Testing second-order perturbation theory for a hindered plane rotor

(a) A plane rotor has H = −d²/dθ² + V with V = cos θ − cos 3θ, on 2π-periodic functions and in units of its rotational constant. E₀ is its lowest energy among states odd in θ. Let C be the energy through second order in P = V. First order is too high and the second-order term is negative, which suggests E₀ ≥ C. Prove or refute this.
(b) As in (a), with V = 2 cos θ − cos 3θ.

Bounds are rounded outwards (lower ones down, upper ones up), energy variances are rounded up, and in the proof C is rounded towards E₀. Gaps and percentages come from the rounded numbers as printed.

(a) Writing ψ = f(θ) sin θ turns H into −∇² + V on f, where ∇²f = f″ + 2f′ cot θ, with weight sin²θ, and V gains the constant 1. With c = cos θ ∈ [−1, 1] and the constant 1 included, V = −4c³ + 4c + 1.

Without P = 4c − 4c³ the state is φ = 1, at energy 1. Averaging over the normalized measure, ⟨cⁿ⁺²⟩/⟨cⁿ⟩ = (n + 1)/(n + 4) and odd moments vanish, so ⟨c²⟩ = 1/4, ⟨c⁴⟩ = 1/8 and ⟨c⁶⟩ = 5/64. Then the first order is ⟨−4c³ + 4c⟩ = 0. The correction gφ solves −∇²g = 4c³ − 4c, and matching powers gives g = 4c³/15 − 4c/5. The second order is
  ⟨gP⟩ = ⟨−16c⁶/15 + 64c⁴/15 − 16c²/5⟩ = −1/12 + 8/15 − 4/5 = −7/20
so C = 1 − 7/20 = 13/20 = 0.65.

Let E₁ be the next level in this sector. Without V, level n is n(n + 2). Since
  V + 3/5 = −4c³ + 4c + 8/5 = (c + 3/5)²(22/5 − 4c) + (2/5)(c + 1/5)² ≥ 0
min–max gives E₁ ≥ 3 − 3/5 = 12/5. If E₁ ≥ ρ, then (H − E₀)(H − ρ) ≥ 0, so a state of mean energy η < ρ and variance σ² gives Temple's bounds η − σ²/(ρ − η) ≤ E₀ ≤ η.

For f = 1 − 3c/4 + c²/16 + c³/4, (H − 1)f = −c⁶ − c⁵/4 + 4c⁴ − 5c²/2 + c/4 − 1/8. Averaging over the normalized measure, ⟨cⁿ⁺²⟩/⟨cⁿ⟩ = (n + 1)/(n + 4) and odd moments vanish, so ⟨c²⟩ = 1/4, ⟨c⁴⟩ = 1/8, ⟨c⁶⟩ = 5/64, ⟨c⁸⟩ = 7/128, ⟨c¹⁰⟩ = 21/512 and ⟨c¹²⟩ = 33/1024. Then
  ‖f‖² = ⟨c⁶/16 + c⁵/32 − 95c⁴/256 + 13c³/32 + 11c²/16 − 3c/2 + 1⟩ = 5/1024 − 95/2048 + 11/64 + 1 = 2315/2048
  (f, (H − 1)f) = ⟨−c⁹/4 − c⁸/8 + 111c⁷/64 − 9c⁶/16 − 31c⁵/8 + 125c⁴/32 + 119c³/64 − 345c²/128 + 11c/32 − 1/8⟩ = −7/1024 − 45/1024 + 125/256 − 345/512 − 1/8 = −185/512
  ‖(H − 1)f‖² = ⟨c¹² + c¹¹/2 − 127c¹⁰/16 − 2c⁹ + 21c⁸ + 3c⁷/4 − 159c⁶/8 + 33c⁵/16 + 21c⁴/4 − 5c³/4 + 11c²/16 − c/16 + 1/64⟩ = 33/1024 − 2667/8192 + 147/128 − 795/512 + 21/32 + 11/64 + 1/64 = 1197/8192
so η = 1 + (−185/512)/(2315/2048) = 315/463 and σ² = (1197/8192)/(2315/2048) − (148/463)² < 0.0271. Thus E₀ ≥ 315/463 − 0.0271/(12/5 − 315/463) > 0.6645. That exceeds C, so the claim is true here.

So 0.6645 ≤ E₀ ≤ 0.6804, a gap of 0.72% of the height above the bottom of the well (2.22). Numerically (uncertified) E₀ ≈ 0.67919. On the same scale the lower bound misses it by 0.66%, and the upper by 0.055%. C = 0.65 lies below the numerical E₀ by 1.3% of that scale.

(b) With c = cos θ ∈ [−1, 1] and the constant 1 included, V = −4c³ + 5c + 1.

Without P = 5c − 4c³ the state is φ = 1, at energy 1. Averaging over the normalized measure, ⟨cⁿ⁺²⟩/⟨cⁿ⟩ = (n + 1)/(n + 4) and odd moments vanish, so ⟨c²⟩ = 1/4, ⟨c⁴⟩ = 1/8 and ⟨c⁶⟩ = 5/64. Then the first order is ⟨−4c³ + 5c⟩ = 0. The correction gφ solves −∇²g = 4c³ − 5c, and matching powers gives g = 4c³/15 − 17c/15. The second order is
  ⟨gP⟩ = ⟨−16c⁶/15 + 88c⁴/15 − 17c²/3⟩ = −1/12 + 11/15 − 17/12 = −23/30
so C = 1 − 23/30 = 7/30 < 0.234.

For real W(θ), integrating ‖f′ + Wf‖² by parts gives H = A†A + U, with A = d/dθ + W and U = V + div W − W², where div W = W′ + 2W cot θ. As A†A ≥ 0, E₀ ≥ inf U, and a number lies under U if the difference can be written with no negative term. With W = (kc² + bc + a) sin θ, U = k²c⁶ + 2bkc⁵ + (2ak + b² − k²)c⁴ + (2ab − 2bk + 5k − 4)c³ + (a² − 2ak − b² + 4b)c² + (−2ab + 3a − 2k + 5)c − a² − b + 1, and inf U is largest near a = −0.940, b = −0.238 and k = 0.607. For W = (3c²/5 − 11c/50 − 23/25) sin θ,
  div W = 3c³ − 22c²/25 − 99c/25 + 11/50 and W² = −9c⁶/25 + 33c⁵/125 + 3539c⁴/2500 − 418c³/625 − 951c²/500 + 253c/625 + 529/625
  U = 9c⁶/25 − 33c⁵/125 − 3539c⁴/2500 − 207c³/625 + 511c²/500 + 397c/625 + 467/1250
  U − 1/4 = (c + 1/3)²[(1 − c)[(c + 5/6)²(93/125 − 9c/25) + (171c/625 + 517/1875)] + 299/7500] + (7c/250 + 2101/67500) ≥ 0
so E₀ ≥ 1/4 = 0.25. That exceeds C, so the claim is true here.

Upper bound. The mean energy of any trial state is at least E₀. Take f = 1 − 3c/4, so that f′ = (3/4) sin θ. Averaging over the normalized measure, ⟨cⁿ⁺²⟩/⟨cⁿ⟩ = (n + 1)/(n + 4) and odd moments vanish, so ⟨c²⟩ = 1/4 and ⟨c⁴⟩ = 1/8. Then
  norm = ⟨9c²/16 − 3c/2 + 1⟩ = 9/64 + 1 = 73/64
  kinetic = ⟨−9c²/16 + 9/16⟩ = −9/64 + 9/16 = 27/64
  potential = ⟨−9c⁵/4 + 6c⁴ − 19c³/16 − 111c²/16 + 7c/2 + 1⟩ = 3/4 − 111/64 + 1 = 1/64
and E₀ ≤ (27/64 + 1/64)/(73/64) = 28/73 < 0.384.

A more flexible state does better. Take f = 1 − c + c²/4, so that f′ = (1 − c/2) sin θ. With ⟨c⁶⟩ = 5/64 as well,
  norm = ⟨c⁴/16 − c³/2 + 3c²/2 − 2c + 1⟩ = 1/128 + 3/8 + 1 = 177/128
  kinetic = ⟨−c⁴/4 + c³ − 3c²/4 − c + 1⟩ = −1/32 − 3/16 + 1 = 25/32
  potential = ⟨−c⁷/4 + 2c⁶ − 91c⁵/16 + 89c⁴/16 + 3c³ − 17c²/2 + 3c + 1⟩ = 5/32 + 89/128 − 17/8 + 1 = −35/128
and E₀ ≤ (25/32 − 35/128)/(177/128) = 65/177 < 0.368.

So 0.250 ≤ E₀ ≤ 0.368, a gap of 4.7% of the height above the bottom of the well (2.50). Numerically (uncertified) E₀ ≈ 0.3482. On the same scale the lower bound misses it by 3.9%, and the upper bounds 0.384 and 0.368 by 1.4% and 0.79%. C ≈ 0.2333 lies below the numerical E₀ by 4.6% of that scale.